Exactly solvable pieces for the spin-1 Heisenberg model on the J₁–J₂ diamond lattice, J = (1, 1/4)

Spins 1 sit on the infinite J₁–J₂ diamond lattice. Its 3D cell has two sites (A1, A2), and A2(1,0,0) is A2 shifted by (1,0,0) cells. Each cell's 16 bonds form two symmetry classes:
class 1, J₁ = 1: A1–A2, A1–A2(1,0,0), A1–A2(0,1,0), A1–A2(0,0,−1) (first neighbours, making a connected net)
class 2, J₂ = 1/4: A1–A1(1,0,0), A1–A1(0,1,0), A1–A1(0,0,1), A1–A1(1,−1,0), A1–A1(1,0,1), A1–A1(0,1,1), A2–A2(1,0,0), A2–A2(0,1,0), A2–A2(0,0,1), A2–A2(1,−1,0), A2–A2(1,0,1), A2–A2(0,1,1) (second neighbours, making separate nets)
H = Σ J Sᵢ·Sⱼ counts each bond once, with ħ = 1. Bound the ground-state energy per site, e.

Decimal bounds are rounded outwards (lower ones down, upper ones up). Gaps and percentages come from the printed numbers.

Let cₖ be the mean of ⟨S·S⟩ over class k. The classes have 2 and 6 bonds per site, so e = 2c₁ + (3/2)c₂. An operator inequality on a small piece, averaged over its symmetry copies, constrains c₁ and c₂ in any state. Minimizing e under such constraints gives a lower bound. A piece's sites are numbered as listed, and a sum of spins shares its letter with its quantum number.

Single bonds allow −2 ≤ c₁, c₂ ≤ 1, so e ≥ −7, with the optimum c = (−2, −2).

Stars.
(a) On the four-arm star {A1, A2, A2(1,0,0), A2(0,1,0), A2(0,0,−1)}, K = S₂+S₃+S₄+S₅ and T = S₁+K give S₁·K = (1/2)T(T+1) − (1/2)K(K+1) − 1, with minimum −5 at (K, T) = (4, 3) (next −4 at (3, 2), then −3 at (2, 1)). Its four bonds of class 1 give 4c₁ ≥ −5, which the last optimum's −8 violates.
(b) On the 16-arm star {A1, A2, A1(1,0,0), A1(−1,0,0), A1(0,1,0), A1(0,−1,0), A1(0,0,1), A1(0,0,−1), A2(1,0,0), A2(0,1,0), A2(0,0,−1), A1(1,−1,0), A1(−1,1,0), A1(1,0,1), A1(−1,0,−1), A1(0,1,1), A1(0,−1,−1)}, K = S₂+…+S₁₇ and T = S₁+K give S₁·K = (1/2)T(T+1) − (1/2)K(K+1) − 1, with minimum −17 at (K, T) = (16, 15) (next −16 at (15, 14), then −15 at (14, 13)). Its four class-1 and twelve class-2 bonds give 4c₁ + 12c₂ ≥ −17, which the last optimum's −32 violates.
By (a) and (b), e = (3/8)(4c₁) + (1/8)(4c₁ + 12c₂) ≥ −15/8 − 17/8 = −4, now at c = (−5/4, −1).

Simplices.
(c) On the 5-site simplex {A1, A2, A1(−1,0,0), A1(0,−1,0), A1(0,0,1)}, T = S₁+…+S₅ gives (the sum of all pairs' products among S₁, S₂, S₃, S₄, S₅) = (1/2)T(T+1) − 5, with minimum −5 at T = 0 (next −4 at 1, then −2 at 2). Its bonds 1–2, 2–3, 2–4, 2–5 (class 1) and 1–3, 1–4, 1–5, 3–4, 3–5, 4–5 (class 2) give 4c₁ + 6c₂ ≥ −5, which the last optimum's −11 violates.
By (a) and (c), e = (1/4)(4c₁) + (1/4)(4c₁ + 6c₂) ≥ −5/4 − 5/4 = −5/2, now at c = (−5/4, 0).

Complete multipartite pieces.
(d) On the complete bipartite graph of 2 + 6 sites {A1, A2, A1(−1,0,0), A1(0,−1,0), A1(0,0,1), A2(1,0,0), A2(0,1,0), A2(0,0,−1)}, K = S₁+S₂, L = S₃+…+S₈ and T = K+L give K·L = (1/2)T(T+1) − (1/2)L(L+1) − (1/2)K(K+1), with minimum −14 at (K, L, T) = (2, 6, 4) (next −12 at (2, 5, 3)). Its six class-1 and six class-2 bonds give 6c₁ + 6c₂ ≥ −14, which the last optimum's −15/2 satisfies.
They gain nothing, as c = (−5/4, 0) still satisfies all 5 inequalities kept for these pieces. The others aren't listed here.

Pieces with weighted inner bonds.
(e) On the 5-site simplex {A1, A2, A2(1,0,0), A2(0,1,0), A2(0,0,−1)}, K = S₂+S₃+S₄+S₅ and T = S₁+K give 2S₁·K + S₂·S₃ + S₂·S₄ + S₂·S₅ + S₃·S₄ + S₃·S₅ + S₄·S₅ = T(T+1) − (1/2)K(K+1) − 6, with minimum −7 at (K, T) = (1, 0) and (2, 1) (next −6 at (3, 2), then −5 at (1, 1)). Its bonds 1–2, 1–3, 1–4, 1–5 (class 1) and 2–3, 2–4, 2–5, 3–4, 3–5, 4–5 (class 2), counted with their weights, give 8c₁ + 6c₂ ≥ −7, which the last optimum's −10 violates.
By (e), e = (1/4)(8c₁ + 6c₂) ≥ −7/4, now at c = (−3/4, −1/6).

Trial states give upper bounds.
Put A2 down and A1 up, reversing with each step along the third axis. Then 3 of 4 and 6 of 12 bonds are antiparallel, so c = (−1/2, 0) and e ≤ −1.
On each antiparallel bond of class 1, with i up and j down, now apply exp(−2iθ SˣᵢSʸⱼ), and write s = sin θ, u = cos θ. These gates commute, and a partner of spin S shortens a site's mean spin by u^(2S). Summing 2S over a site's partners gives m = 6. With g = uᵐ⁻¹, a gated bond's ⟨S·S⟩ is multiplied by gᵢgⱼ + s(gᵢ + gⱼ), and any other's by u^(2S) for each partner that its ends don't share:
  c₁ = −(3/4)u¹⁰ + (1/4)u¹² − (3/2)su⁵
  c₂ = (1/2)u⁸ − (1/2)u¹²
At s = 0.21, c ≈ (−0.68927, 0.03601) and e ≤ −1.3245.
Or isolate the bond {A1, A2}, repeated in every cell. Rotation-averaged ground states make all other bonds vanish. So e ≤ (−2)/2 = −1.

Each row keeps the pieces above it, except in the last column. Gaps run from the exact fractions above to the −1.3245 of the gated state, relative to its magnitude.
pieces added | inequalities kept for these pieces (the strongest for each left side) | e ≥ | gap | e ≥ from these and single bonds
single bonds | 4 | −7.0000 | 429% | −7.0000
stars | 4 | −4.0000 | 202% | −4.0000
simplices | 4 | −2.5000 | 89% | −2.8334
complete multipartite pieces | 5 | −2.5000 | 89% | −4.5000
pieces with weighted inner bonds | 156 | −1.7500 | 32% | −1.7500
The last column also rests on:
  2c₁ + c₂ ≥ −3, from equal weights on the triangle {A1, A2, A1(0,0,1)}
  3c₁ + 3c₂ ≥ −4, from equal weights on the tetrahedron {A1, A2, A1(0,−1,0), A1(0,0,1)}
  for simplices, e = (1/2)(2c₁ + c₂) + (1/3)(3c₁ + 3c₂) ≥ −3/2 − 4/3 = −17/6
  for complete multipartite pieces, e = (1/2)c₁ + (1/4)(6c₁ + 6c₂) ≥ −1 − 7/2 = −9/2
Of the inequalities kept in all rows together, 162 aren't printed above, as no bound in the table needs them.

So −1.7500 ≤ e ≤ −1.3245. With e ≤ −1.3245, single bonds and the lettered inequalities force −1.250 ≤ c₁ ≤ −0.074; −0.784 ≤ c₂ ≤ 0.784.

Varying J₂ alone also uses:
  4c₁ + 12c₂ ≥ −8, from weights 2 (2–3, 2–4, 2–5, 3–4, 3–5, 4–5) and 1 (1–2, 1–3, 1–4, 1–5) on the 5-site simplex {A1, A2, A2(1,0,0), A2(0,1,0), A2(0,0,−1)}
  12c₁ + 6c₂ ≥ −10, from weights 3 (1–2, 1–3, 1–4, 1–5) and 1 (2–3, 2–4, 2–5, 3–4, 3–5, 4–5) on the 5-site simplex {A1, A2, A2(1,0,0), A2(0,1,0), A2(0,0,−1)}
  16c₁ + 6c₂ ≥ −14, from weights 4 (1–2, 1–3, 1–4, 1–5) and 1 (2–3, 2–4, 2–5, 3–4, 3–5, 4–5) on the 5-site simplex {A1, A2, A2(1,0,0), A2(0,1,0), A2(0,0,−1)}
  58c₂ ≥ −36, from weights 6 (1–2, 3–4, 5–6) and 5 (1–3, 1–4, 1–5, 1–6, 2–3, 2–4, 2–5, 2–6) on the 6-site piece {A1, A1(1,0,0), A1(0,1,0), A1(0,0,−1), A1(1,−1,0), A1(1,0,1)}
  24c₁ + 30c₂ ≥ −24, from weights 6 (1–2), 3 (1–3, 1–4, 1–5, 1–6, 1–7, 1–8, 2–3, 2–4, 2–5, 2–6, 2–7, 2–8) and 2 (3–4, 3–5, 4–5, 6–7, 6–8, 7–8) on the 8-site piece {A1, A2, A1(−1,0,0), A1(0,−1,0), A1(0,0,1), A2(1,0,0), A2(0,1,0), A2(0,0,−1)}
  22c₁ + 36c₂ ≥ −26, from weights 4 (1–2) and 3 (1–3, 1–4, 1–5, 1–6, 1–7, 1–8, 2–3, 2–4, 2–5, 2–6, 2–7, 2–8, 3–4, 3–5, 4–5, 6–7, 6–8, 7–8) on the 8-site piece {A1, A2, A1(−1,0,0), A1(0,−1,0), A1(0,0,1), A2(1,0,0), A2(0,1,0), A2(0,0,−1)}
The bound is then a broken line:
J₂ | optimal c | e ≥
0 to 1/8 | (−5/4, 1) | −5/2 + 6J₂
1/8 to 1/6 | (−1, 1/3) | −2 + 2J₂
1/6 to 1/4 | (−3/4, −1/6) | −3/2 − J₂
1/4 to 5/12 | (−11/16, −1/4) | −11/8 − (3/2)J₂
5/12 to 6/11 | (−7/17, −8/17) | −14/17 − (48/17)J₂
6/11 to 1 | (−1/5, −3/5) | −2/5 − (18/5)J₂
1 to 2 | (−4/29, −18/29) | −8/29 − (108/29)J₂